Handy–Bessis bounds for the potential −3/r − 3r³ + r⁴ (two dimensions, ℓ = 0)

A particle in two dimensions has H = p² + V(r), with V = −3/r − 3r³ + r⁴ and ħ = 2m = 1. Its angular momentum is ℓ = 0. Bound the lowest level of this sector, E₀.

Bounds, including derived ones, are rounded outwards (lower ones down, upper ones up). Widths and widening factors come from the printed numbers.

The reduced radial function u obeys −u″ + Uu = Eu, with U = −0.25r⁻² − 3r⁻¹ − 3r³ + r⁴, and vanishes at the origin like √r. The lowest state has no node, so μₜ = ∫rᵗ Gu dr, with G = √r, are the moments of a positive measure. For a test function Gh, (H − E)Gh = GR with
  R = −h″ − r⁻¹h′ + (r⁴ − 3r³ − 3r⁻¹ − E)h.
At E = E₀, ∫GRu dr = 0. Taking h = rᵗ gives
  μₜ₊₄ − 3μₜ₊₃ − Eμₜ − 3μₜ₋₁ − t²μₜ₋₂ = 0
With μ₀ = 1, in terms of E, μ₁, μ₋₁, μ₂ and μ₃,
  μ₄ = E + 3μ₋₁ + 3μ₃
  μ₅ = 3 + 3E + Eμ₁ + 10μ₋₁ + 9μ₃
  μ₆ = 13 + 9E + 3μ₁ + 3Eμ₁ + 30μ₋₁ + Eμ₂ + 27μ₃
  μ₇ = 39 + 27E + 18μ₁ + 9Eμ₁ + 90μ₋₁ + 3μ₂ + 3Eμ₂ + 81μ₃ + Eμ₃

Their Hankel matrix must be positive, also when weighted by r⁻¹. For instance,
  μ₂μ₄ − μ₃² = Eμ₂ + 3μ₂μ₃ + 3μ₂μ₋₁ − μ₃² ≥ 0
  μ₃μ₅ − μ₄² = −E² + 3μ₃ − 3Eμ₃ − 6Eμ₋₁ + Eμ₁μ₃ − 8μ₃μ₋₁ − 9μ₋₁² ≥ 0
Where that fails, some h has R > 0, which the integral above forbids at E₀. At E = −10.5,
  h = r⁶ − 10r⁵ + 40r⁴ − 84r³ + 103r² − 71r + 23.6
  h′ = 6r⁵ − 50r⁴ + 160r³ − 252r² + 206r − 71
  h″ = 30r⁴ − 200r³ + 480r² − 504r + 206
  R = r¹⁰ − 13r⁹ + 70r⁸ − 204r⁷ + 365.5r⁶ − 488r⁵ + 650.6r⁴ − 822.8r³ + 693.5r² − 298.5r + 48.8 + 0.2r⁻¹
R is positive for r > 0, with minimum 0.25 at r ≈ 0.500. As h > 0 too, the local energy E + R/h exceeds E, and E₀ > −10.5 (Barta).
At E = −8.8,
  h = r⁸ + 1000r⁷ − 14000r⁶ + 83000r⁵ − 272000r⁴ + 536000r³ − 648000r² + 468000r − 161400
  h′ = 8r⁷ + 7000r⁶ − 84000r⁵ + 415000r⁴ − 1088000r³ + 1608000r² − 1296000r + 468000
  h″ = 56r⁶ + 42000r⁵ − 420000r⁴ + 1660000r³ − 3264000r² + 3216000r − 1296000
  R = r¹² + 997r¹¹ − 17000r¹⁰ + 125000r⁹ − 520991.2r⁸ + 1360797r⁷ − 2382264r⁶ + 3135400r⁵ − 3704000r⁴ + 3942000r³ − 2958400r² + 1238400r − 232320 + 16200r⁻¹
R is positive for r > 0, with minimum 1200 at r ≈ 2.23. Here h changes sign at r ≈ 1.33. Kept only where h < 0, so that hR < 0, the test function is a trial state of energy below E, so E₀ < −8.8.
The table has the best bounds found as more moments are used, each with an exactly checked h. Diagonalization guides the search for E. The interval's width is relative to the first excitation energy in this sector, E₁ − E₀ ≈ 2.27.

moments up to | matrix size | E₀ | width | seconds
r⁴ | 3 | none | — | 0.01
r⁶ | 4 | ≥ −27.4 | — | 0.03
r⁸ | 5 | [−14.6, −4.3] | 4.5 | 0.04
r¹⁰ | 6 | [−10.2, −7.2] | 1.3 | 0.04
r¹² | 7 | [−9.41, −8.95] | 0.20 | 0.04
r¹⁴ | 8 | [−9.312, −9.269] | 0.019 | 0.07
r¹⁶ | 9 | [−9.3017, −9.2976] | 0.0018 | 0.07
r²⁰ | 11 | [−9.30004, −9.29990] | 6.2×10⁻⁵ | 0.1
r²⁴ | 13 | [−9.299966, −9.2999529] | 5.8×10⁻⁶ | 0.1
r²⁸ | 15 | [−9.2999570, −9.29995616] | 3.7×10⁻⁷ | 0.2

With moments up to r¹⁴: leaving out the matrix weighted by r⁻¹ widens the interval to [−9.312, −6.7], by a factor of 61. Any positive factor may multiply both the measure and the test function, which changes the recursion. With moments up to r¹⁴, and factors scaled to the diagonalized state's size:

factor | E₀ | width
exp(−r) | [−9.3034, −9.2979] | 0.0024
exp(−3r) | [−9.3047, −9.292] | 0.0056
exp(−6r) | [−9.321, −9.276] | 0.020
exp(−0.7r²) | [−9.306, −9.283] | 0.010
exp(−2r²) | [−54.4, −9.268] | 20
exp(−5r²) | ≤ −9.13 | —

With the factor exp(−r),
  R = −h″ + (2 − r⁻¹)h′ + (r⁴ − 3r³ − 1 − 2r⁻¹ − E)h
  μₜ₊₄ − 3μₜ₊₃ − [1 + E]μₜ + 2(t − 1)μₜ₋₁ − t²μₜ₋₂ = 0
At E = −9.325,
  h = r⁶ − 10r⁵ + 41.6r⁴ − 99.7r³ + 156.7r² − 151.6r + 75.79
  h′ = 6r⁵ − 50r⁴ + 166.4r³ − 299.1r² + 313.4r − 151.6
  h″ = 30r⁴ − 200r³ + 499.2r² − 598.2r + 313.4
  R = r¹⁰ − 13r⁹ + 71.6r⁸ − 224.5r⁷ + 464.125r⁶ − 694.95r⁵ + 760.91r⁴ − 557.7725r³ + 240.1275r² − 51.37r + 4.15175 + 0.02r⁻¹
R is positive for r > 0, with minimum 0.076 at r ≈ 0.247. Also h > 0, so E₀ > −9.325.
At E = −9.28,
  h = r⁸ + 100r⁷ − 1600r⁶ + 10100r⁵ − 35500r⁴ + 81200r³ − 126000r² + 122160r − 61106
  h′ = 8r⁷ + 700r⁶ − 9600r⁵ + 50500r⁴ − 142000r³ + 243600r² − 252000r + 122160
  h″ = 56r⁶ + 4200r⁵ − 48000r⁴ + 202000r³ − 426000r² + 487200r − 252000
  R = r¹² + 97r¹¹ − 1900r¹⁰ + 14900r⁹ − 65791.72r⁸ + 188542r⁷ − 381712r⁶ + 562888r⁵ − 583126r⁴ + 390154r³ − 150480r² + 28684.8r − 1957.68 + 52r⁻¹
R is positive for r > 0, with minimum 55 at r ≈ 0.465. Here h changes sign at r ≈ 2.85, so E₀ < −9.28.

moments up to | E₀ with this factor | width | seconds
r⁴ | none | — | 0.009
r⁶ | [−13.4, −5.0] | 3.7 | 0.04
r⁸ | [−10.3, −7.0] | 1.5 | 0.06
r¹⁰ | [−9.318, −9.15] | 0.074 | 0.05
r¹² | [−9.313, −9.287] | 0.011 | 0.05
r¹⁴ | [−9.3034, −9.2979] | 0.0024 | 0.06
r¹⁶ | [−9.3006, −9.2981] | 0.0011 | 0.07
r²⁰ | [−9.300001, −9.29980] | 8.9×10⁻⁵ | 0.1
r²⁴ | [−9.2999606, −9.299945] | 6.9×10⁻⁶ | 0.2
r²⁸ | [−9.29995684, −9.2999559] | 4.1×10⁻⁷ | 0.2

Together, these bounds put E₀ in [−9.29995684, −9.29995616].

Perturbation theory about the Coulomb potential −3/r, whose lowest state is √r exp(−3r), multiplies that state by 1 + h₁ + h₂ + …, with
  h₁ = (390r² + 520r³ + 585r⁴ − 216r⁵)/6480
  h₂ = (38008950r² + 50678600r³ + 61804575r⁴ + 63420840r⁵ + 56044800r⁶ + 20813760r⁷ − 1267245r⁸ − 13199760r⁹ + 2939328r¹⁰)/5290790400
Its partial sums, of the terms as rounded, compare with the best bounds on E₀ as follows.

order | energy term | sum | (sum − nearer bound)/(E₁ − E₀)
0 and 1 | −499/54 ≈ −9.2407 | −9.2407 | 0.026
2 | ≈ −0.0287 | −9.2694 | 0.013
3 | ≈ −0.0108 | −9.2802 | 0.0087
4 | ≈ −0.0062 | −9.2864 | 0.0060
5 | ≈ 0.0046 | −9.2818 | 0.0080
6 | ≈ −0.4811 | −9.7629 | −0.20

Let E* be the lowest level for ℓ = 1. With test functions r^(3/2) exp(−r) h,
  R = −h″ + (2 − 3r⁻¹)h′ + (r⁴ − 3r³ − 1 − E)h
  μₜ₊₄ − 3μₜ₊₃ − [1 + E]μₜ + 2tμₜ₋₁ − t(t + 2)μₜ₋₂ = 0
  μ₄ = 1 + E + 3μ₃
  μ₅ = 1 + 3E + μ₁ + Eμ₁ + 3μ₋₁ + 9μ₃
  μ₆ = 11 + 9E − μ₁ + 3Eμ₁ + 9μ₋₁ + μ₂ + Eμ₂ + 27μ₃
At E = −7.6,
  h = r⁶ + 30r⁵ − 290r⁴ + 800r³ − 680r² − 74r + 360
  h′ = 6r⁵ + 150r⁴ − 1160r³ + 2400r² − 1360r − 74
  h″ = 30r⁴ + 600r³ − 3480r² + 4800r − 1360
  R = r¹⁰ + 27r⁹ − 380r⁸ + 1670r⁷ − 3073.4r⁶ + 2176r⁵ − 1080r⁴ + 830r³ + 7272r² − 15208.4r + 7668 + 222r⁻¹
R is positive for r > 0, with minimum 2.3 at r ≈ 1.20. Also h > 0, so E* > −7.6.
At E = −5,
  h = r⁶ − 14r⁵ + 70r⁴ − 148r³ + 130r² − 60r + 10
  h′ = 6r⁵ − 70r⁴ + 280r³ − 444r² + 260r − 60
  h″ = 30r⁴ − 280r³ + 840r² − 888r + 260
  R = r¹⁰ − 17r⁹ + 112r⁸ − 358r⁷ + 578r⁶ − 494r⁵ + 282r⁴ + 428r³ − 2048r² + 2500r − 1120 + 180r⁻¹
R is positive for r > 0, with minimum 3.6 at r ≈ 1.45. Here h changes sign at r ≈ 0.316 and 2.99, so E* < −5.
Moments up to r²⁸ put E* in [−6.870955, −6.870926], and E* − E₀ in [2.4290011, 2.4290309].